A band-filling lower bound for the Hubbard model on the dimerized zigzag ladder at n = 2/3

Spin-½ electrons move on an infinite one-dimensional lattice with sites A and B in each cell. Each cell's bonds, with the far end's cell offset in brackets, are of three types:
  α (strong): A–B, with t = 1
  β (weak): B–A(1), with t = 0.5
  γ (second neighbours): A–A(1), B–B(1), with t = −0.3
Each site has four bonds.

  H = −Σ_bonds t T_ij + Σ_sites U d_i,

with T_ij = Σ_σ (c†_iσ c_jσ + h.c.), n_i = n_i↑ + n_i↓ and d_i = n_i↑ n_i↓. Here U = 2. There are n = 2/3 electrons per site, or 4/3 per cell, and e is the ground-state energy per site. How well does Pauli's principle for the Hubbard operators bound e?

Bounds are rounded outwards (lower ones down, upper ones up). Gaps and percentages come from the printed numbers.

All sites are equivalent, so a ground state averaged over lattice symmetries and spin rotations has ⟨n_iσ⟩ = 1/3. Split c_σ into ξ_σ = c_σ(1 − n_−σ) and η_σ = c_σ n_−σ. Their mean anticommutators are 2/3 and 1/3, with no cross term. On a site Σ_σ η†η = 2d and ξ†η = 0, so for any μ and λ, H − μN is a quadratic form in (ξ, η). Each level ε of the hopping matrix gives it the block [[ε − μ, ε − λ], [ε − λ, ε − μ + 1]]. Since 0 ≤ A†A ≤ {A, A†} for any sum A of these operators, the matching block of occupations lies between 0 and diag(2/3, 1/3). Its least energy f is the sum of the negative eigenvalues of that diagonal matrix times the form's block. They solve E² − τE + D = 0, with τ the product's trace and D its determinant. With both spins,
  e ≥ (2/3)μ + 2 avg f(ε),
where avg is the mean over the levels.

At wave number k the levels solve ε² − (1.2 cos k)ε − 1.07 − cos k + 0.18 cos 2k = 0. Let w sum the products of t over the walks of j steps from A to each site. By j:
    1: 1 on B; 0.5 on B(−1); −0.3 on A(−1), A(1). Σw² = 1.43.
    2: 1.43 on A; −0.6 on B(−1), B(1); 0.5 on A(−1), A(1); −0.3 on B(−2), B; 0.09 on A(−2), A(2). Σw² = 3.4611.
    3: 2.04 on B; 1.395 on B(−1); −1.206 on A(−1), A(1); −0.9 on A; 0.635 on B(1); 0.52 on B(−2); −0.45 on A(−2), A(2); 0.27 on B(2); 0.135 on B(−3); −0.027 on A(−3), A(3). Σw² = 10.997705.
    4: 3.4611 on A; −2.424 on B(−1); −2.124 on B(1); −2.112 on B; 2.06 on A(−1), A(1); −1.512 on B(−2); 0.9574 on A(−2), A(2); −0.654 on B(2); −0.408 on B(−3); 0.27 on A(−3), A(3); −0.108 on B(3); −0.054 on B(−4); 0.0081 on A(−4), A(4). Σw² ≈ 40.188.
The moment M_j = avg ε^j is (−1)^j w at the start, and M_2j = Σw². These and longer walks give M_1 = 0, M_2 = 1.43, M_3 = 0.9, M_4 = 3.4611, M_5 = 4.56, M_6 = 10.997705, M_7 = 19.01655 and M_8 ≈ 40.188. Numbers marked ≈ are rounded from exact fractions, which the later steps use.

A site's |t| add up to 2.1, so x = ε/2.1 lies in [−1, 1], and any polynomial p(x) ≤ f there gives a bound. It suffices that p ≤ 0, p ≤ τ and p² − τp + D ≥ 0, which exact root isolation confirms. The mean of x^j is M_j/2.1^j, shown rounded where it is long.
  μ = −0.2, λ = −0.6: τ = ε + 8/15, D = (2/45)ε − 2/75, p = −0.846x² + 0.686x − 0.14, and −2/15 + 2(−0.14 − 0.846 × 143/441) gives e ≥ −0.9620.
  μ = −0.7, λ = −1: τ = ε + 31/30, D = (4/45)ε + 19/450, p = −0.606x⁴ + 0.978x³ − 0.363x² − 0.026x − 0.001, and −7/15 + 2(−0.001 − 0.363 × 143/441 + 0.978 × 0.097182 − 0.606 × 0.17797) gives e ≥ −0.7297.
  μ = −0.7, λ = −1.1: τ = ε + 31/30, D = (2/45)ε − 1/225, p = −0.12x⁶ + 0.447x⁵ − 0.688x⁴ + 0.566x³ − 0.264x² + 0.066x − 0.008, and −7/15 + 2(−0.008 − 0.264 × 143/441 + 0.566 × 0.097182 − 0.688 × 0.17797 + 0.447 × 0.11165 − 0.12 × 0.12823) gives e ≥ −0.7198.
For the last, with each entry rounded from its exact value:
ε | τ | D | roots | f | p
−2.1 | −1.067 | −0.098 | −1.152, 0.085 | −1.152 | −2.159
−1.575 | −0.542 | −0.074 | −0.655, 0.114 | −0.655 | −0.790
−1.05 | −0.017 | −0.051 | −0.235, 0.218 | −0.235 | −0.237
−0.525 | 0.508 | −0.028 | −0.050, 0.558 | −0.050 | −0.053
0 | 1.033 | −0.004 | −0.004, 1.038 | −0.004 | −0.008
0.525 | 1.558 | 0.019 | 0.012, 1.546 | 0 | −0.001
1.05 | 2.083 | 0.042 | 0.020, 2.063 | 0 | −0.001
1.575 | 2.608 | 0.066 | 0.025, 2.583 | 0 | −0.001
2.1 | 3.133 | 0.089 | 0.029, 3.105 | 0 | −0.001

Upper bounds come from trial states. Uncorrelated sites, filled at random so as to minimize just the on-site terms, have energy 0. A Hartree–Fock state in a quadrupled cell (local spins up to 0.23, hardly any net spin) gives e ≤ −0.5718. Matrix-product states of bond dimension 16, 40 and 100 give e ≤ −0.6086, −0.6110 and −0.6115. A gap is the distance from a lower bound to −0.6115, relative to the energy 0.6115 gained over the uncorrelated sites.

Higher degrees use longer walks:
highest degree allowed | μ | λ | lower bound | gap | seconds
2 | −0.2 | −0.6 | −0.9620 | 57% | 0.2
4 | −0.7 | −1 | −0.7297 | 19% | 0.2
6 | −0.7 | −1.1 | −0.7198 | 18% | 0.2
8 | −0.7 | −1.06 | −0.7146 | 17% | 0.2
12 | −0.73 | −1.05 | −0.7135 | 17% | 0.3
16 | −0.71 | −1.06 | −0.7135 | 17% | 0.5
24 | −0.69 | −1.05 | −0.7134 | 17% | 1

Bounding the two parts of H separately gives −0.7510 for the free band (at degree 24) and 0 for the on-site term, a gap of 23%. The table's last row closes 27% of that. With λ = μ, so that no multiple of ξ†η = 0 is added to H − μ Σ c†c, degree 24 gives −0.7260 in place of −0.7134.

Anderson's bound instead spreads one cell of H − μN over equivalent terms of an operator h on the sites A0 B0 A1 B1 A2 B2, numbered from 1, and takes its lowest level over all particle numbers. Sites are named by position, so B1 is site B of cell 1. The best weights, at μ = −0.29, round to
  h = −0.32(T_12 + T_56)/2 − 0.68 T_34 − 0.5(T_23 + T_45)/2 + 0.21(T_13 + T_46)/2 + 0.39(T_24 + T_35)/2 + 0.43(d_1 + d_6)/2 + 0.83(d_2 + d_5)/2 + 2.74(d_3 + d_4)/2 + 0.07(n_1 + n_6)/2 + 0.11(n_2 + n_5)/2 + 0.4(n_3 + n_4)/2.
With 0, 1, 2, … electrons the lowest levels are about 0.00, −0.50, −0.69, −0.81, −0.898, −0.881, −0.80, −0.51, −0.19, 0.32, 0.89, 2.80, 5.16. The proved minimum gives e ≥ [−0.8977 − 0.29 × 4/3]/2 ≥ −0.6422.
Below, U varies, and new upper bounds are from mean-field states.
U | separate parts | degree 24 | cluster | upper bound
0.5 | −0.7510 | −0.7236 | −0.7295 | −0.6933
1 | −0.7510 | −0.7171 | −0.6932 | −0.6459
2 | −0.7510 | −0.7134 | −0.6422 | −0.6115
4 | −0.7510 | −0.7114 | −0.5878 | −0.5077
8 | −0.7510 | −0.7104 | −0.5475 | −0.5077
The cluster beats the degree-24 bound at U = 1, 2, 4 and 8.

Result: −0.6422 ≤ e ≤ −0.6115, a gap of 5.0%. The lower bound comes from the cluster, as worked above. The best mean-field energy found, −0.5718, is too high by 0.0397 to 0.0704.